Temple and Schur bounds for Cr₄ as a butterfly

All 4 sites are Cr³⁺ (s = 3/2). H = Σ J Sᵢ·Sⱼ over 5 bonds (model values, cm⁻¹):
J = 20 on 1–2
J = 12 on 1–4
J = 10 on 1–3, 2–3, 2–4
Bound E(S), the lowest energy of total spin S, and find the ground state's spin.

Bounds are rounded outwards (lower ones down, upper ones up), and the terms of Schur's sum are rounded up. Errors and differences come from the printed numbers.

With S(…) summing spins, H is H₀ = 20 S₁·S₂ + 10 S(1,2)·S(3,4) plus V = 2 S₁·S₄. If S(1,2) and S(3,4) have spins a and b, H₀ has Kambe's levels ε = 5 a(a+1) − 5 b(b+1) + 5 S(S+1) − 75. Also 2 S₁·S₄ ≥ −2×(3/2)×(3/2 + 1) = −7.5.

By Weyl, a sector's nth level is at least its nth ε − 7.5; ρ is this bound for n = 2. Its first Kambe state has ⟨H⟩ = η ≥ E, where each bond of V adds J × projection factors × the dot product of the groups it joins. V's squared elements w to other states follow from 6j symbols, and only nonzero ones are listed. Temple gives E ≥ η − Σw/(ρ − η) if η < ρ. The Schur complement gives E ≥ L if L < ρ and Σ w/(ε − 7.5 − L) ≤ η − L.

S = 1, 9 multiplets: (a, b) = (2, 3) at ε = −95, (1, 2) at −85, (0, 1) at −75, (1, 1) at −65, …
  η = −95 + 2×(1/2)×(1/2)×(−8) = −99, and ρ = −92.5.
  To (1, 2) at −85: w = 2²×63/50 = 5.04
  To (2, 2) at −65: w = 2²×7/40 = 0.7
  To (3, 3) at −65: w = 2²×1/4 = 1
  To (3, 2) at −35: w = 2²×1/400 = 0.01
  Temple: E ≥ −99 − 6.75/6.5 ≥ −100.039.
  Schur: L = −99.758 works, as 5.04/7.258 + 0.7/27.258 + 1/27.258 + 0.01/57.258 ≤ 0.6945 + 0.0257 + 0.0367 + 0.0002 = 0.7571 ≤ 0.758.

S = 2, 11 multiplets: (a, b) = (1, 3) at ε = −95, (0, 2) at −75, (2, 3) at −75, (1, 2) at −65, …
  η = −95 + 2×(1/2)×(1/2)×(−4) = −97, and ρ = −82.5.
  To (0, 2) at −75: w = 2²×21/16 = 5.25
  To (2, 3) at −75: w = 2²×6/5 = 4.8
  To (1, 2) at −65: w = 2²×7/40 = 0.7
  To (2, 2) at −45: w = 2²×3/50 = 0.24
  Temple: E ≥ −97 − 10.99/14.5 ≥ −97.758.
  Schur: L = −97.695 works, as 5.25/15.195 + 4.8/15.195 + 0.7/25.195 + 0.24/45.195 ≤ 0.3456 + 0.3159 + 0.0278 + 0.0054 = 0.6947 ≤ 0.695.

Diagonalization certifies −99.44720 ≤ E(1) ≤ −99.44719. Errors from that upper end, relative to η − E ≈ −99 + 99.44719 = 0.44719, with Schur and Ritz keeping the lowest Kambe states exactly:
  Weyl: ≥ −102.5 (683%)
  Temple: ≥ −100.039 (132%)
  1 state: ≥ −99.758 (70%), ≤ −99 (100%)
  2 states: ≥ −99.460 (2.9%), ≤ −99.390 (13%)
  3 states: ≥ −99.4533 (1.4%), ≤ −99.403 (9.9%)
  6 states: ≥ −99.44722 (<0.01%), ≤ −99.44672 (0.11%)
Second-order perturbation theory, −99 − 5.04/10 − 0.7/30 − 1/30 − 0.01/60 ≈ −99.561, is too low by 25% of η − E.

For other spins Weyl gives E(0) ≥ −82.5 from (0, 0), E(3) ≥ −82.5 from (0, 3), E(4) ≥ −32.5 from (1, 3), and no less for the rest. So S = 1 is lowest, by between −97.695 + 99.44719 = 1.75219 and −97 + 99.4472 = 2.4472 cm⁻¹.